Gap of a frustration-free condensate with 6 modes

N bosons with annihilators a, b, c, d, e, f have the Hamiltonian H/N, where H = B₁†B₁ + B₂†B₂ + B₃†B₃ + B₄†B₄ + B₅†B₅ + B₆†B₆ + B₇†B₇ + B₈†B₈ + B₉†B₉ + B₁₀†B₁₀ + B₁₁†B₁₁ + B₁₂†B₁₂ + B₁₃†B₁₃ and
B₁ = ac − b²
B₂ = ad − bc
B₃ = ae − 2bd
B₄ = ae − 2c²
B₅ = 2af − be
B₆ = af − cd
B₇ = bd − c²
B₈ = be − 2cd
B₉ = 2bf − ce
B₁₀ = bf − d²
B₁₁ = ce − 2d²
B₁₂ = 2cf − de
B₁₃ = 4df − e²
Bound the least nonzero level Δ as N → ∞.

All bounds are rounded outwards (lower ones down, upper ones up). The percentage width comes from the printed bounds.

H is a sum of positive terms hᵢⱼ, one for each pair of particles. On monomials in the creation operators it acts by differentiation, and is an integer matrix. It conserves n(b) + 2n(c) + 3n(d) + 4n(e) + 5n(f). Two particles: H = [[1,−2], [−1,2]] on ac,b²; H = [[1,−1], [−1,1]] on ad,bc; H = [[2,−2,−4], [−2,5,−2], [−2,−1,10]] on ae,bd,c²; H = [[5,−2,−1], [−2,2,−2], [−1,−2,5]] on af,be,cd; H = [[5,−2,−2], [−2,2,−4], [−1,−2,10]] on bf,ce,d²; H = [[4,−2], [−2,1]] on cf,de; H = [[16,−8], [−4,2]] on df,e²; and H = 0 on any other pair. So a pair term has norm 18.

Upper bounds. A condensate φ on which every B vanishes has zero energy. Move one boson to an eigenvector of the weighted sum of ∇B∇Bᵀ/|φ|². That state is an eigenstate of H/N up to an error of order 1/√N, so each nonzero eigenvalue x is at least Δ. For example, by amplitudes a:b:c:d:e:f,
1:0:0:0:0:0 has [[0,0,0,0,0,0], [0,0,0,0,0,0], [0,0,1,0,0,0], [0,0,0,1,0,0], [0,0,0,0,2,0], [0,0,0,0,0,5]], x²(x − 1)²(x − 2)(x − 5) = 0, so Δ ≤ 1.
0:0:0:0:0:1 has [[5,0,0,0,0,0], [0,5,0,0,0,0], [0,0,4,0,0,0], [0,0,0,16,0,0], [0,0,0,0,0,0], [0,0,0,0,0,0]], x²(x − 4)(x − 5)²(x − 16) = 0, so Δ ≤ 4.
32:16:8:4:4:1 has [[117,−328,60,−8,224,160], [−328,1205,−1000,−8,−144,−176], [60,−1000,2676,−680,−1096,−224], [−8,−8,−680,2976,−1424,−384], [224,−144,−1096,−1424,2768,−1472], [160,−176,−224,−384,−1472,6912]]/1377, so Δ ≤ 1.035.
1:1:1:1:2:1 has [[15,−11,−9,−4,2,5], [−11,23,−11,−2,0,1], [−9,−11,39,−10,−4,−1], [−4,−2,−10,51,−22,9], [2,0,−4,−22,23,−22], [5,1,−1,9,−22,30]]/9, x²(81x⁴ − 1629x³ + 11689x² − 35745x + 39600) = 0, so Δ ≤ 3.297.
1:2:4:8:32:32 has [[7248,−2608,−780,−248,−64,160], [−2608,7520,−2620,−692,−144,256], [−780,−2620,6789,−2930,−304,376], [−248,−692,−2930,18789,−8084,3804], [−64,−144,−304,−8084,4202,−2132], [160,256,376,3804,−2132,1113]]/2133, so Δ ≤ 1.719.

Lower bounds. H² sums products of pair terms that coincide (≥ 0), share one particle (T) or are disjoint (R ≥ 0). If T + tR ≥ κH for n particles and some fixed t, averaging over the n-subsets of N particles gives T + tR(n − 3)/(N − 3) ≥ κH(N − 2)/(n − 2). For large N the left side is at most H², so Δ ≥ κ/(n − 2). For n = 3, κ is the least generalized eigenvalue away from the zero mode. On the worst classes of connected states on which H acts:
a²e,abd,ac²,b²c: H = [[4,−2,−4,0], [−4,6,−2,−2], [−4,−1,12,−2], [0,−1,−2,4]], T = [[8,−6,−16,12], [−12,15,6,−12], [−16,3,50,−24], [12,−6,−24,12]], 7κ³ − 52κ² + 54κ + 54 = 0, κ = −0.6110
acf,ade,b²f,bce,bd²,c²d: H = [[10,−2,−2,−2,0,−2], [−2,4,0,−1,−4,−4], [−1,0,12,−2,−2,0], [−2,−1,−4,5,−4,−4], [0,−2,−2,−2,20,−2], [−1,−2,0,−2,−2,20]], T = [[59,−12,−30,−8,24,−32], [−12,14,16,13,−64,−36], [−15,8,90,−18,−34,14], [−8,13,−36,24,−36,−60], [12,−32,−34,−18,252,−42], [−16,−18,14,−30,−42,252]], 1220κ⁵ − 46191κ⁴ + 623064κ³ − 3478124κ² + 6265232κ + 3020467 = 0, κ = −0.3911
af²,bef,cdf,ce²,d²e: H = [[10,−2,−1,0,0], [−4,7,−2,−4,−2], [−2,−2,25,−8,−4], [0,−2,−4,6,−4], [0,−1,−2,−4,12]], T = [[50,−20,−25,16,8], [−40,28,−28,−8,8], [−50,−28,333,−80,−92], [16,−4,−40,24,−8], [8,4,−46,−8,50]], 259κ⁴ − 6116κ³ + 41605κ² − 92040κ + 40320 = 0, κ = 0.5754
bf²,cef,d²f,de²: H = [[10,−2,−2,0], [−4,6,−4,−4], [−2,−2,42,−8], [0,−2,−8,4]], T = [[50,−18,−74,24], [−36,24,−108,12], [−74,−54,1154,−216], [24,6,−216,42]], 16κ³ − 529κ² + 2421κ + 576 = 0, κ = −0.2266
cf²,def,e³: H = [[8,−2,0], [−4,17,−24], [0,−4,6]], T = [[32,−40,48], [−80,100,−120], [16,−20,24]], κ(κ − 8) = 0, κ = 0
That proves nothing.
For n = 4, t = 1, κ is the least generalized eigenvalue away from the zero mode. On the worst classes of connected states on which H acts:
a³d,a²bc,ab³: H = [[3,−1,0], [−3,3,−6], [0,−2,6]], T + R = [[6,−4,6], [−12,16,−36], [6,−12,30]], κ² − 7κ + 8 = 0, κ = (7 − √17)/2
a³e,a²bd,a²c²,ab²c,b⁴: H = [[6,−2,−4,0,0], [−6,7,−2,−2,0], [−6,−1,14,−2,0], [0,−2,−4,5,−12], [0,0,0,−1,12]], T + R = [[24,−12,−32,12,0], [−36,32,12,−16,24], [−48,6,108,−30,24], [36,−16,−60,36,−168], [0,2,4,−14,120]], 8κ⁴ − 185κ³ + 1304κ² − 2552κ − 896 = 0, κ = −0.3024
the 9 states connected to a²cf: κ = 1.228
the 11 states connected to a²df: κ = 1.164
the 11 states connected to abf²: κ = 1.743
af³,bef²,cdf²,ce²f,d²ef,de³: H = [[15,−2,−1,0,0,0], [−6,12,−2,−4,−2,0], [−3,−2,45,−8,−4,0], [0,−4,−8,10,−4,−6], [0,−2,−4,−4,44,−24], [0,0,0,−2,−8,9]], T + R = [[150,−40,−50,16,8,0], [−120,106,−56,−44,−66,72], [−150,−56,1466,−272,−300,144], [48,−44,−272,120,−84,12], [24,−66,−300,−84,1468,−816], [0,24,48,4,−272,162]], κ = 0.4694
bf³,cef²,d²f²,de²f,e⁴: H = [[15,−2,−2,0,0], [−6,10,−4,−4,0], [−3,−2,74,−8,0], [0,−4,−16,20,−48], [0,0,0,−4,12]], T + R = [[150,−36,−148,24,0], [−108,80,−216,−68,192], [−222,−108,4356,−600,384], [72,−68,−1200,402,−672], [0,16,64,−56,120]], 26κ⁴ − 2183κ³ + 41780κ² − 233564κ + 84736 = 0, κ = 0.3894
That proves nothing.

Lower bounds on Δ as n grows. Knabe's version uses only the n-particle gap ε and the pair term's norm, and the other columns are κ/(n − 2):
n | largest matrix | gap ε of H ≥ | Knabe (ε − 18)/(n − 2) | t = 0 | t = 1 | t = 100 | seconds
3 | 6 | 2.763 | none | fails (≈ −0.61) | fails (≈ −0.61) | fails (≈ −0.61) | 0.07
4 | 12 | 3.55 | none | fails (≈ −0.19) | fails (≈ −0.15) | fails (≈ −0.026) | 0.09
5 | 20 | 4.354 | none | 0.0217 | 0.0821 | 0.233 | 0.2
7 | 49 | 5.855 | none | 0.253 | 0.330 | 0.470 | 0.4
10 | 141 | 8.034 | none | 0.428 | 0.510 | 0.614 | 2

So 0.614 ≤ Δ ≤ 1, a width of 39% of the upper bound. A worst state (uncertified) at n = 10, t = 100 has mean composition 77:15:1:4:3:≈0%, against 100:0:0:0:0:0% for the best condensate above.